Slicing a valley into transverse oscillators

A particle in two dimensions has H = −∇² + V with V = 3x² + (4x² + 4)²(y − x/2)² (ħ²/2m = 1). E₀ is its lowest energy. Bound E₀ from below by solving for y at fixed x, and from above by a trial state.

Bounds are rounded outwards (lower ones down, upper ones up). Gaps and percentages come from the rounded numbers as printed.

At fixed x the y oscillator has energy at least 4x² + 4. So E₀ is at least the lowest level of a particle on the line, for which now V = 7x² + 4. Its ground state is even, so work on x > 0. For real W(x), integrating ‖ψ′ + Wψ‖² by parts gives H = A†A + U, with A = d/dx + W and U = V + W′ − W² (W(0) = 0 leaves no boundary term). As A†A ≥ 0, E₀ ≥ inf U, and a number lies under U if the difference can be written with no negative term.

With W = ax, U = (7 − a²)x² + a + 4, and inf U is largest near a = 2.65. For W = 13x/5,
  W′ = 13/5 and W² = 169x²/25
  U = 6x²/25 + 33/5
  U − 33/5 = 6x²/25 ≥ 0
so E₀ ≥ 33/5 = 6.6.

Upper bound, in the plane. Under ψ², let x and y − κx/2 be independent Gaussians with variances α and β, and means 0. The Gaussian has ⟨H⟩ = 1/(4α) + 1/(4β) + κ²/(16β) + 3α + β(48α² + 32α + 16) + (1 − κ)²(60α³ + 24α² + 4α), and α = 1/6, β = 5/48 and κ = 3/4 give E₀ ≤ 3/2 + 12/5 + 27/80 + 1/2 + 85/36 + 29/288 = 10367/1440 < 7.20.

So 6.60 ≤ E₀ ≤ 7.20, a gap of 8.4% of the zero-point energy. Numerically (uncertified) E₀ ≈ 7.105. On the same scale the lower bound misses it by 7.1%, and the upper by 1.3%. The problem on the line has its level near 6.646, so slicing causes 91% of the best lower bound's miss.